Sharing out the kinetic energy in LiH₄⁶⁺ as a crossed bow tie

Nucleus 1 (charge 3) is at (0,0,0); nuclei 2,3 (charge 1) are at height z = 0.9, 0.75 from the z axis, at azimuths 0° and 180°; nuclei 4,5 (charge 1) are at height z = −0.9, 0.75 from the z axis, at azimuths 90° and 270°. They are held fixed. An electron in ℝ³, at distances r₁, …, r₅ from them, has H = −½Δ − 3/r₁ − 1/r₂ − 1/r₃ − 1/r₄ − 1/r₅ in atomic units. How well do fragments of fewer than 5 nuclei bound its ground energy E from below?

Bounds are rounded outwards (lower ones down, upper ones up). Gaps, and the percentages of them closed, come from the printed bounds.

The point group D₂d makes the sites within {2–5} equivalent. The distances are
site | to 1 | to 2 | to 3 | to 4 | to 5
1 | 0 | 1.17 | 1.17 | 1.17 | 1.17
2 | 1.17 | 0 | 1.5 | 2.09 | 2.09

If H is an average of Hamiltonians with charges on fewer sites, E is at least the average of their ground energies, since H's ground state is a trial state for each of these fragments. If each fragment's weight is shared among its images under D₂d, it's enough to match the total charges 3 on {1} and 4 on {2–5}. Single atoms do best with charge 7 each and the weights 3/7 and 4/7, which gives E ≥ −24.5. For more sites, a search with linear programs picks weights, and charges in steps of 0.5. Pairs are certified in spheroidal coordinates, larger fragments by Birman–Schwinger.

With nearest-neighbour pairs:
−½Δ − 3/r₁ − 4/r₂ (sites 1.17 apart) ≥ −10.64, weight 1
Its images average to H, so E ≥ −10.64.

With all pairs:
−½Δ − 3.5/r₁ − 3.5/r₂ (sites 1.17 apart) ≥ −9.65, weight 6/7
−½Δ − 3.5/r₂ − 3.5/r₄ (sites 2.09 apart) ≥ −7.86, weight 1/7
The charges add up: (6/7)(3.5) = 3 on {1}; (6/7)(3.5) + (1/7)(7) = 4 on {2–5}. So E ≥ −(6/7)(9.65) − (1/7)(7.86) ≥ −9.40.

With triples:
−½Δ − 3/r₁ − 2/r₂ − 2/r₄ (sites 1.17, 1.17, 2.09 apart) ≥ −8.00, weight 1
Its images average to H, so E ≥ −8.00.

With quadruples:
−½Δ − 3/r₁ − 1/r₂ − 1/r₃ − 1.5/r₄ (sites 1.17, 1.17, 1.17, 1.5, 2.09, 2.09 apart) ≥ −7.53, weight 2/3
−½Δ − 3/r₁ − 1.5/r₂ − 1.5/r₃ − 2/r₄ ≥ −8.84, weight 1/3
The charges add up: (2/3)(3) + (1/3)(3) = 3 on {1}; (2/3)(3.5) + (1/3)(5) = 4 on {2–5}. So E ≥ −(2/3)(7.53) − (1/3)(8.84) ≥ −7.97.

All 5 nuclei together, with 17 Sturmian shells each, give −7.921 ≤ E ≤ −7.901 in 3.1 s. Gaps are measured from −7.901.
fragments | site sets tried | lower | gap/(−E) | previous gap closed | added time
atoms | 2 | −24.5 | 210% | – | –
nearest-neighbour pairs | 1 | −10.64 | 35% | 83% | 0.2 s
all pairs | 3 | −9.40 | 19% | 45% | 0.1 s
triples | 3 | −8.00 | 1.3% | 93% | 5.7 s
quadruples | 2 | −7.97 | 0.87% | 30% | 8.6 s
About 38% of the last gap is slack in the fragments' own floors, judging by uncertified energies.

By weight, the chosen pairs are 1.30 apart, against 1.60 over all 10 pairs. Searching again without one pair and its equivalents takes −9.40 to −13.47 for {1,2} and −9.52 for {2,4}. The pair bound lets each fragment choose its own state, with these uncertified moments:
state | ⟨−½Δ⟩ | ⟨1/r⟩ at 1 | ⟨1/r⟩ at 2–5
{1,2}, charges 3.5, 3.5 | 5.36 | 2.14 | 2.14
{2,4}, charges 3.5, 3.5 | 5.87 | – | 1.96
all 5 | 4.5 | 3.01 | 0.857
On average they pay 5.43 of kinetic energy for 14.8 of attraction, where the real state pays 4.5 for 12.4.

The nuclei repel by at least 13.49, so the −10.64 from nearest-neighbour pairs, unlike the atoms' bound, puts this geometry above −4.5, the energy of Li²⁺ and 4 distant bare nuclei.